A moment bootstrap for the extended Hubbard model on a chain with four-rings and three sites per cell at n = 1

Spin-½ electrons move on an infinite one-dimensional lattice with sites A, B and C in each cell. Each cell's bonds, with the far end's cell offset in brackets, are of three types:
  α: A–B, A–B(1)
  β: A–C
  γ: A–C(1), C–A(1)
Coordination numbers are 5 for A, 2 for B, and 3 for C.

  H = Σ_bonds [−t T_ij + V q_i q_j] + Σ_sites (U/2) q_i²,

with T_ij = Σ_σ (c†_iσ c_jσ + h.c.) and q_i = n_i − 1. Here t = 1, V = 1.5 and U = 4. There is n = 1 electron per site, and e is the ground-state energy per site. Which families of operators raise the lower bound on e most?

Bounds on e are rounded outwards (lower ones down, upper ones up). Gaps and percentages come from the rounded bounds.

For any operators O_a, the matrix ⟨O_a† O_b⟩ is positive semidefinite. The expectation values (moments) of a ground state averaged over the symmetries of H, particle–hole included, obey this. So the least energy of all symmetric moments that do, and that have the given density, is a lower bound, which a sum of squares certifies. Sites are named by position, so B1 is site B of cell 1. The equations of motion
  [c↑(A1), H] = −[c↑(C0) + c↑(B1) + c↑(C1) + c↑(B2) + c↑(C2)] + 4(n↓(A1) − ½) c↑(A1) + 1.5 [q(C0) + q(B1) + q(C1) + q(B2) + q(C2)] c↑(A1),
  [c↑(B1), H] = −[c↑(A0) + c↑(A1)] + 4(n↓(B1) − ½) c↑(B1) + 1.5 [q(A0) + q(A1)] c↑(B1),
  [c↑(C1), H] = −[c↑(A0) + c↑(A1) + c↑(A2)] + 4(n↓(C1) − ½) c↑(C1) + 1.5 [q(A0) + q(A1) + q(A2)] c↑(C1)
suggest which O to try.

Positive density matrices on single bonds, kept throughout, give e ≥ −3.5927. At that optimum the amplitudes g = ⟨c†_i↑ c_j↑⟩ around site A have Σg² = 5 × 0.4986² ≈ 1.243, above Pauli's limit ⟨n↑⟩(1 − ⟨n↑⟩) = 0.500 × 0.500 ≈ 0.250. Operators are taken from windows: those of radius 0 to 2, counted in bonds, around the sites A0 B0 hold 2, 7 and 12 sites. Taking as O every c_i and c†_i in the largest window gives −1.8131. That optimum has Σg² = 4 × 0.216² + 0.140² ≈ 0.206. The site is empty, spin up, spin down or doubly occupied with probabilities 0.4755, 0.0245, 0.0245 and 0.4755, for which Cauchy–Schwarz allows 0.0245(√0.4755 + √0.4755)² ≈ 0.047, so no state has these moments. Adding b_iσ = (2n_i,−σ − 1)c_iσ gives −1.6161. With windows of radius 0, 1 and 2 this bound is −3.5927, −1.7298 and −1.6161.

Upper bounds come from trial states. Uncorrelated sites, filled at random so as to minimize just the on-site terms, have energy 0. A Hartree–Fock state (local spins up to 0.39, a net spin of 0.17 per site) gives e ≤ −0.8049. Matrix-product states of bond dimension 16, 40 and 100 give e ≤ −0.8270, −0.8606 and −0.8666, the last with Sᶻ = 1/2 per cell. Large domains of trial states with densities 2/3 and 4/3 give e ≤ −0.9928. A gap is the distance from a lower bound to −0.9928, relative to the energy 0.9928 gained over the uncorrelated sites.

Each round now tries every remaining family and keeps the best. One-site operators fill the window of radius 2, and the others that of radius 1, which has 8 bonds. Here a pair i, j is a bond; a triple i, j, k is any three connected sites; l is two bonds from i; S is the spin. Adjoints and all spin components are included. The 4-site ρ is the density matrix of the sites A0 C0 A1 B1. A ground state also has ⟨[H, O]⟩ = 0, which is tried for number-conserving O of low degree whose equation needs no new moments. Trials above a size limit were skipped. Each entry is the rise of the rounded lower bound, in percent of the distance 0.6233 from −1.6161 to the upper bound, and 0 stands for anything under 0.05.
family | new moments at first | round 1 | round 2 | round 3 | round 4 | round 5 | round 6
{n_i, n_i², S_i, c†_i c_j} | 147 | 30.6 | 0.7 | 2.4 | 1.5 | 1.5 | kept
{c_i c_i, c_i c_j} | 54 | 0 | 0 | 0 | 0 | 0 | 0
q_i c_j | 98 | 73.3 | kept | kept | kept | kept | kept
S_i c_j | 116 | 14.8 | 2.0 | 2.0 | 2.1 | kept | kept
c†_i c_j c_j | 93 | 2.5 | 0 | 0.4 | 0.6 | not tried | not tried
{c†_i b_j, b†_i b_j} | 241 | 0 | 0 | 0 | 0 | not tried | not tried
S_i b_j | 116 | 16.1 | 0.5 | 1.0 | 0.6 | not tried | not tried
q_i q_j c_k | 743 | 0 | 0 | 6.1 | kept | kept | kept
c_i c_j c_k | 246 | 0 | 0 | 0 | 0 | 0 | not tried
S_i c_l | 161 | 0 | 0.2 | 0.6 | not tried | not tried | not tried
4-site ρ | 440 | 27.0 | 4.5 | kept | kept | kept | kept
⟨[H, O]⟩ = 0 | 0 | no equations | 0 | 0.4 | 0.5 | 0.3 | 0.5
Once 4-site ρ is in, the gain from q_i q_j c_k grows from 0% to 6.1%. Once 4-site ρ is in, the gain from {n_i, n_i², S_i, c†_i c_j} grows from 0.7% to 2.4%. Most of what {n_i, n_i², S_i, c†_i c_j} offered in round 1 is also supplied by q_i c_j. Most of what 4-site ρ offered in round 1 is also supplied by q_i c_j.

In the ladder each row adds to those above it. The last columns are some uncertified means at one optimum. Sums and limits use their unrounded values.
added | moments | largest matrix | seconds for this solve alone | lower bound | gap | T_ij on α | q_i q_j on α | T_ij on β | T_ij on γ | q_i q_j on γ | Σg² | its Cauchy–Schwarz limit
bonds only | 21 | 4 | <0.1 | −3.5927 | 262% | 1.994 | −0.538 | 1.994 | 1.994 | −0.538 | 1.243 | 0.249
c_i | 27 | 12 | <0.1 | −1.8131 | 83% | 0.863 | −0.951 | 0.559 | 0.863 | −0.951 | 0.206 | 0.047
b_i | 48 | 24 | <0.1 | −1.6161 | 63% | 0.852 | −0.611 | 0.518 | 0.855 | −0.611 | 0.199 | 0.238
q_i c_j | 146 | 40 | <0.1 | −1.1591 | 17% | 0.689 | −0.384 | 0.466 | 0.760 | −0.439 | 0.145 | 0.234
4-site ρ | 562 | 40 | 0.5 | −1.1313 | 14% | 0.655 | −0.443 | 0.451 | 0.727 | −0.509 | 0.132 | 0.223
q_i q_j c_k | 1195 | 88 | 1 | −1.0931 | 10% | 0.688 | −0.395 | 0.460 | 0.750 | −0.457 | 0.143 | 0.238
S_i c_j | 1449 | 104 | 2 | −1.0797 | 8.8% | 0.666 | −0.464 | 0.488 | 0.699 | −0.519 | 0.131 | 0.228
{n_i, n_i², S_i, c†_i c_j} | 1537 | 104 | 3 | −1.0702 | 7.8% | 0.664 | −0.461 | 0.490 | 0.689 | −0.517 | 0.130 | 0.226
⟨[H, O]⟩ = 0 | 1537 | 104 | 2 | −1.0669 | 7.5% | 0.666 | −0.460 | 0.475 | 0.688 | −0.524 | 0.129 | 0.223
A spin with five neighbours has Σ_j S_i·S_j ≥ −1.75. In the row 'q_i c_j', site A holds a spin with probability 0.372, which allows −0.651, yet the sum is −0.690. The later rows respect this to 0.01 at that site.

From the bound −1.0669 after round 6, leaving out c_i costs 0.1902; q_i c_j costs 0.1509; 4-site ρ costs 0.0595; q_i q_j c_k costs 0.0287; b_i costs 0.0279; S_i c_j costs 0.0111; {n_i, n_i², S_i, c†_i c_j} costs 0.0111; ⟨[H, O]⟩ = 0 costs 0.0033.

The gap 0.0741 of the best bound splits among the terms of H by the difference of their uncertified means:
term | coefficient per site | mean in the bound | in the best trial state | part of the gap
q_i² on A | 2/3 | 0.6639 | 0.8102 | 0.098
q_i² on B | 2/3 | 0.5432 | 0.8958 | 0.235
q_i² on C | 2/3 | 0.6363 | 0.9044 | 0.179
T_ij on α bonds | −2/3 | 0.6660 | 0.5994 | 0.044
q_i q_j on α bonds | 1 | −0.4602 | −0.7536 | −0.293
T_ij on β bonds | −1/3 | 0.4751 | 0.4184 | 0.019
q_i q_j on β bonds | 0.5 | −0.5007 | −0.7391 | −0.119
T_ij on γ bonds | −2/3 | 0.6878 | 0.4876 | 0.133
q_i q_j on γ bonds | 1 | −0.5244 | −0.7459 | −0.222

Result: −1.0669 ≤ e ≤ −0.9928, a gap of 7.5%. The best single-domain mean-field energy found, −0.8049, is too high by 0.1879 to 0.2620.